Quantum Max Cut on a graph with 12 vertices and 20 edges

On 12 qubits, hᵢⱼ = (1 − SWAPᵢⱼ)/2 projects on a singlet. Bound the top eigenvalue λ of Σ hᵢⱼ over the 20 edges 1–2, 1–5, 1–6, 2–3, 2–12, 3–4, 3–10, 4–5, 4–8, 5–6, 5–9, 6–7, 6–11, 7–8, 7–12, 8–9, 9–10, 9–11, 10–11, 11–12.

Bounds are rounded outwards (lower ones down, upper ones up). Percentages come from the printed bounds, and the share of λ that the matching achieves is rounded down.

Any state's score bounds λ from below. A maximum cut, {1,3,5,8,11,12} | {2,4,6,7,9,10}, misses 1–5, 6–7, 9–10, 11–12, and scores 16/2 as a product state. Singlets on the matching 1–2, 3–10, 4–8, 5–9, 6–11, 7–12 leave 1/4 on the other edges, and score 6 + 14/4 = 9.5.

From above, a star of d edges has Σh ≤ (d+1)/2, so the positive parts of 2⟨h⟩ − 1 form a fractional matching. Its dual, yᵢ + yⱼ ≥ 1 with y = 1/2 on every vertex, gives λ ≤ (20 + 6)/2 = 13.

Squares of Hermitian operators are nonnegative, and expand by h² = h and {hᵢⱼ, hᵢₖ} = (hᵢⱼ + hᵢₖ − hⱼₖ)/2. Images are under (1 10)(2 3)(4 12)(5 11)(6 9)(7 8).
  (6 − 4h₁,₂ − 3(h₁,₅ + h₁,₆))² = 36 − 20h₁,₂ − 16.5(h₁,₅ + h₁,₆) − 6(h₂,₅ + h₂,₆) − 4.5h₅,₆, weight 5, 2 images
  (2 − (h₁,₂ + h₂,₃ + h₂,₁₂))² = 4 − 2(h₁,₂ + h₂,₃ + h₂,₁₂) − 0.5(h₁,₃ + h₁,₁₂ + h₃,₁₂), weight 49, 2 images
  (6 − 2(h₁,₅ + h₅,₆) − 3(h₄,₅ + h₅,₉))² = 36 − 12(h₁,₅ + h₅,₆) − 16.5(h₄,₅ + h₅,₉) − 3(h₁,₄ + h₁,₉ + h₄,₆ + h₆,₉) − 2h₁,₆ − 4.5h₄,₉, weight 6, 2 images
  (6 − 2(h₁,₆ + h₅,₆) − 3(h₆,₇ + h₆,₁₁))² = 36 − 12(h₁,₆ + h₅,₆) − 16.5(h₆,₇ + h₆,₁₁) − 2h₁,₅ − 3(h₁,₇ + h₁,₁₁ + h₅,₇ + h₅,₁₁) − 4.5h₇,₁₁, weight 6, 2 images
  (2 − (h₄,₈ + h₇,₈ + h₈,₉))² = 4 − 2(h₄,₈ + h₇,₈ + h₈,₉) − 0.5(h₄,₇ + h₄,₉ + h₇,₉), weight 49, 2 images
  (2 − (h₂,₁₂ + h₇,₁₂ + h₁₁,₁₂))² = 4 − 2(h₂,₁₂ + h₇,₁₂ + h₁₁,₁₂) − 0.5(h₂,₇ + h₂,₁₁ + h₇,₁₁), weight 49, 2 images
  (3 − 2(h₁,₅ + h₁,₆ + h₅,₆))² = 9 − 6(h₁,₅ + h₁,₆ + h₅,₆), weight 5, 2 images
The weighted sum is ≥ 0, with constant 2×5×36 + 2×49×4 + 2×6×36 + 2×6×36 + 2×49×4 + 2×49×4 + 2×5×9 = 2490. Dropping non-edges, each coefficient of −h should reach 197:
  1–2, 3–10: 5×20 + 49×2 = 198
  1–5, 10–11: 5×16.5 + 6×12 + 6×2 + 5×6 = 196.5, short by 0.5 each
  1–6, 9–10: 5×16.5 + 6×2 + 6×12 + 5×6 = 196.5, short by 0.5 each
  2–3: 2×49×2 = 196, short by 1
  2–12, 3–4: 2×49×2 = 196, short by 1 each
  4–5, 11–12: 6×16.5 + 49×2 = 197
  4–8, 7–12: 2×49×2 = 196, short by 1 each
  5–6, 9–11: 5×4.5 + 2×6×12 + 5×6 = 196.5, short by 0.5 each
  5–9, 6–11: 2×6×16.5 = 198
  6–7, 8–9: 6×16.5 + 49×2 = 197
  7–8: 2×49×2 = 196, short by 1
Since h ≤ 1, λ ≤ (2490 + 9)/197 < 12.6853.

Diagonalization certifies 11.2285 ≤ λ ≤ 11.2286. Measured from the lower end, the stars are 16% off and these squares 13%. At level k of a hierarchy, a semidefinite program finds the best sum of squares of degree-k polynomials in Paulis or swaps:
  Pauli level 1 (36 moments): λ ≤ 15.4364, 37% off
  swap level 1 (801 moments, 0.3 s): λ ≤ 11.6762, 4.0% off
  Pauli level 2 (801 moments, 0.6 s): λ ≤ 11.3743, 1.3% off

Uncertified ⟨h⟩ at swap level 1 (in brackets, the top eigenstate), for one edge of each symmetry class: 0.70 (0.78) on 1–2, 0.53 (0.44) on 1–5, 0.51 (0.39) on 1–6, 0.61 (0.62) on 2–3, 0.55 (0.36) on 2–12, 0.62 (0.62) on 4–5, 0.70 (0.79) on 4–8, 0.40 (0.41) on 5–6, 0.63 (0.71) on 5–9, 0.62 (0.62) on 6–7, 0.56 (0.36) on 7–8. The relaxation puts 17.504 on the 55 pairs within {1…9,11,12}, where a total spin ≥ 1/2 allows (11 − 1)(11 + 3)/8 = 17.5. That constraint with its symmetry images gains almost nothing.

Total spin 6 scores 0. For each lower total spin S, the top eigenvalue, and its bound from swap level 1 with ⟨hS²⟩ = S(S+1)⟨h⟩ imposed:
  S = 5, irrep [11,1], dimension 12 − 1 = 11: x/2 ≈ 3.188, where x⁴ − 16x³ + 90x² − 208x + 162 = 0; bound 3.221
  S = 4, irrep [10,2], dimension 66 − 12 = 54: 5.765; bound 6.133
  S = 3, irrep [9,3], dimension 220 − 66 = 154: 7.925; bound 8.476
  S = 2, irrep [8,4], dimension 495 − 220 = 275: 9.623; bound 10.153
  S = 1, irrep [7,5], dimension 792 − 495 = 297: 10.638; bound 11.224
  S = 0, irrep [6,6], dimension 924 − 792 = 132: 11.229; bound 11.671
Only S = 0 has a bound reaching λ.

By the printed squares alone, the matching achieves 9.5/12.6853 ≥ 74.8% of λ.